Order of two Bloch levels at Γ in an orthorhombic lattice with space group Pca2₁

A particle in the infinite continuum has H = −∇² + V, with

V = −0.2 C₁ + 0.1 C₂ + 0.1 C₃ − 0.1 C₄
C₁ = cos y
C₂ = sin x sin y
C₃ = cos x sin y cos z
C₄ = sin 2x sin z

The coordinates are the phases bᵢ·r of the cell's reciprocal basis, so ∇² = ∂x² + 0.75∂y² + 1.25∂z², with energies in units of ħ²b₁²/2m. Reciprocal vectors G = (h, j, l) have integer entries, and |G|² = h² + 0.75j² + 1.25l².

At Bloch vector k = (0, 0, 0), sector A is even under (x, y, z) → (−x + π, y, z + π) and (x + π, −y, z). Sector B is even under (−x + π, y, z + π), and odd under (x + π, −y, z). Bound their lowest levels, E_A and E_B, and Δ = E_B − E_A.

Bounds and percentage ranges are rounded outwards (lower limits down, upper ones up). Percentages and bounds on Δ come from the printed numbers.

Term by term V ≥ −(0.2×1 + 0.1×1 + 0.1×1 + 0.1×1) = −0.5, and subdividing the cell proves V ≥ v = −0.317.

Sector A has symmetrized waves of kinetic energy 0, 0.75, 1.75, …, of which nine are needed.

function | kinetic energy t | mean square
f₁ = 1 | 0 | 1
f₂ = cos y | 0.75 | 1/2
f₃ = sin x sin y | 1.75 | 1/4
f₄ = cos x sin y cos z | 3 | 1/8
f₅ = cos 2y | 3 | 1/2
f₆ = sin x sin 2y | 4 | 1/4
f₇ = sin 2x sin z | 5.25 | 1/4
f₈ = cos x sin 2y cos z | 5.25 | 1/8
f₉ = sin 2x cos y sin z | 6 | 1/8

C₁f₁ = f₂
C₂f₁ = f₃
C₃f₁ = f₄
C₄f₁ = f₇
Vf₁ = −0.2 f₂ + 0.1 f₃ + 0.1 f₄ − 0.1 f₇
C₁f₂ = (1/2) f₁ + (1/2) f₅
C₂f₂ = (1/2) f₆
C₃f₂ = (1/2) f₈
C₄f₂ = f₉
Vf₂ = −0.1 f₁ − 0.1 f₅ + 0.05 f₆ + 0.05 f₈ − 0.1 f₉

So f₁ has energy θ = 0, and squared couplings (after normalization) w₂ = 0.2²/2 = 0.02, w₃ = 0.1²/4 = 0.0025, w₄ = 0.1²/8 = 0.00125 and w₇ = 0.1²/4 = 0.0025. Orthogonal to f₁ and f₂, H ≥ t + v ≥ 1.75 − 0.317 = 1.433. So E = −0.0286 is a lower bound if the Schur complement of H − E on f₁ and f₂ is nonnegative. Each other function lowers that by at most the product of its couplings over t + v − E, which leaves [[a, b], [b, c]], with
a = 0.0286 − 0.0025/1.4616 − 0.00125/2.7116 − 0.0025/4.9616 ≥ 0.02592
c = 0.3893 − 0.005/2.7116 − 0.000625/3.7116 − 0.0003125/4.9616 − 0.00125/5.7116 ≥ 0.387
b = −0.1
As a > 0 and ac ≥ b², E_A ≥ −0.0286. From above, f₁ + u f₂ has energy (−0.2 u + 0.375 u²)/(1 + 0.5 u²), and u = 0.26 gives E_A ≤ −0.0257.

Sector B starts at t = 0.75, 1, 1.75, …, of which twelve are needed.

function | t | mean square
g₁ = sin y | 0.75 | 1/2
g₂ = sin x | 1 | 1/2
g₃ = sin x cos y | 1.75 | 1/4
g₄ = cos x cos z | 2.25 | 1/4
g₅ = cos x sin z | 2.25 | 1/4
g₆ = sin 2y | 3 | 1/2
g₇ = sin x cos 2y | 4 | 1/4
g₈ = cos 2x sin y | 4.75 | 1/4
g₉ = cos x cos 2y cos z | 5.25 | 1/8
g₁₀ = sin 2x sin y cos z | 6 | 1/8
g₁₁ = sin 2x sin y sin z | 6 | 1/8
g₁₂ = cos 3x sin z | 10.25 | 1/4

C₁g₁ = (1/2) g₆
C₂g₁ = (1/2) g₂ − (1/2) g₇
C₃g₁ = (1/2) g₄ − (1/2) g₉
C₄g₁ = g₁₁
Vg₁ = 0.05 g₂ + 0.05 g₄ − 0.1 g₆ − 0.05 g₇ − 0.05 g₉ − 0.1 g₁₁
C₁g₂ = g₃
C₂g₂ = (1/2) g₁ − (1/2) g₈
C₃g₂ = (1/2) g₁₀
C₄g₂ = (1/2) g₅ − (1/2) g₁₂
Vg₂ = 0.05 g₁ − 0.2 g₃ − 0.05 g₅ − 0.05 g₈ + 0.05 g₁₀ + 0.05 g₁₂

Here θ = 0.75, and w₂ = 0.05² = 0.0025, w₄ = 0.05²/2 = 0.00125, w₆ = 0.1² = 0.01, w₇ = 0.05²/2 = 0.00125, w₉ = 0.05²/4 = 0.000625 and w₁₁ = 0.1²/4 = 0.0025. Keeping g₁ and g₂, with E = 0.7322 below 1.75 − 0.317:
a = 0.0178 − 0.00125/1.2008 − 0.01/1.9508 − 0.00125/2.9508 − 0.000625/4.2008 − 0.0025/4.9508 ≥ 0.01055
c = 0.2678 − 0.02/0.7008 − 0.00125/1.2008 − 0.00125/3.7008 − 0.000625/4.9508 − 0.00125/9.2008 ≥ 0.23762
b = 0.05
As a > 0 and ac ≥ b², E_B ≥ 0.7322. From above, g₁ + u g₂ has energy (0.75 + 0.1 u + u²)/(1 + u²), and u = −0.19 gives E_B ≤ 0.7404.

So far 0.7579 ≤ Δ ≤ 0.769, which already puts A lower. Now let P project on a sector's n functions of least kinetic energy, listed above or not. Ritz's upper bound ignores the rest. Schur's lower bound keeps the couplings to them, but lowers V to −0.317 among them. Aronszajn's lowers W = V + 0.317 ≥ 0 to WP(PWP)⁻¹PW, and also bounds the second level, which Temple's inequality needs.

sector | n | Ritz (upper) | Schur | Aronszajn | Temple | (upper − best lower)/splitting | time
A | 1 | 0.000 | −0.045 | −0.040 | −0.050 | 5.3% | 3 ms
A | 3 | −0.0271 | −0.0283 | −0.0283 | −0.0323 | 0.16% | 4 ms
A | 8 | −0.02765 | −0.02817 | −0.02817 | −0.03084 | 0.068% | 3 ms
A | 19 | −0.02813614 | −0.02813657 | −0.02813657 | −0.02814101 | 5.6×10⁻⁵% | 6 ms
B | 1 | 0.750 | 0.654 | 0.661 | −0.071 | 12% | 5 ms
B | 3 | 0.7397 | 0.7325 | 0.7327 | 0.6771 | 0.92% | 4 ms
B | 8 | 0.73446 | 0.73346 | 0.73346 | 0.71771 | 0.13% | 5 ms
B | 18 | 0.733543 | 0.733531 | 0.733531 | 0.733172 | 0.0016% | 6 ms

Hence 0.76166714 ≤ Δ ≤ 0.76167957, and A is lower. Among all the levels at this k (uncertified), E_A is band 1 and E_B is band 2.

First-order perturbation theory gives Δ = 0.75. Second order gives 0 − 0.02/0.75 − 0.0025/1.75 − 0.00125/3 − 0.0025/5.25 ≈ −0.028988 for A, which is provably too low, by about 0.11% of |Δ|. For B it gives 0.75 − 0.0025/0.25 − 0.00125/1.5 − 0.01/2.25 − 0.00125/3.25 − 0.000625/4.5 − 0.0025/5.25 ≈ 0.733723, which is provably too high, by 0.023% to 0.026% of |Δ|.

Against E_A ≈ −0.0281366 (from a more precise calculation), at n = 8 the Ritz value, −0.0276541, is 0.0004825 too high and the Schur bound, −0.0281627, is 0.0000261 too low. The omitted part of the state has mean kinetic energy 5.3 and mean potential −0.05 (uncertified), where the bound assumes −0.317. Giving every omitted function the least of their kinetic energies, 4.75, makes the Schur bound −0.0282223, which multiplies its error by 3.3. Using the floor −0.5 instead makes the Schur bound −0.0281821, which multiplies its error by 1.7.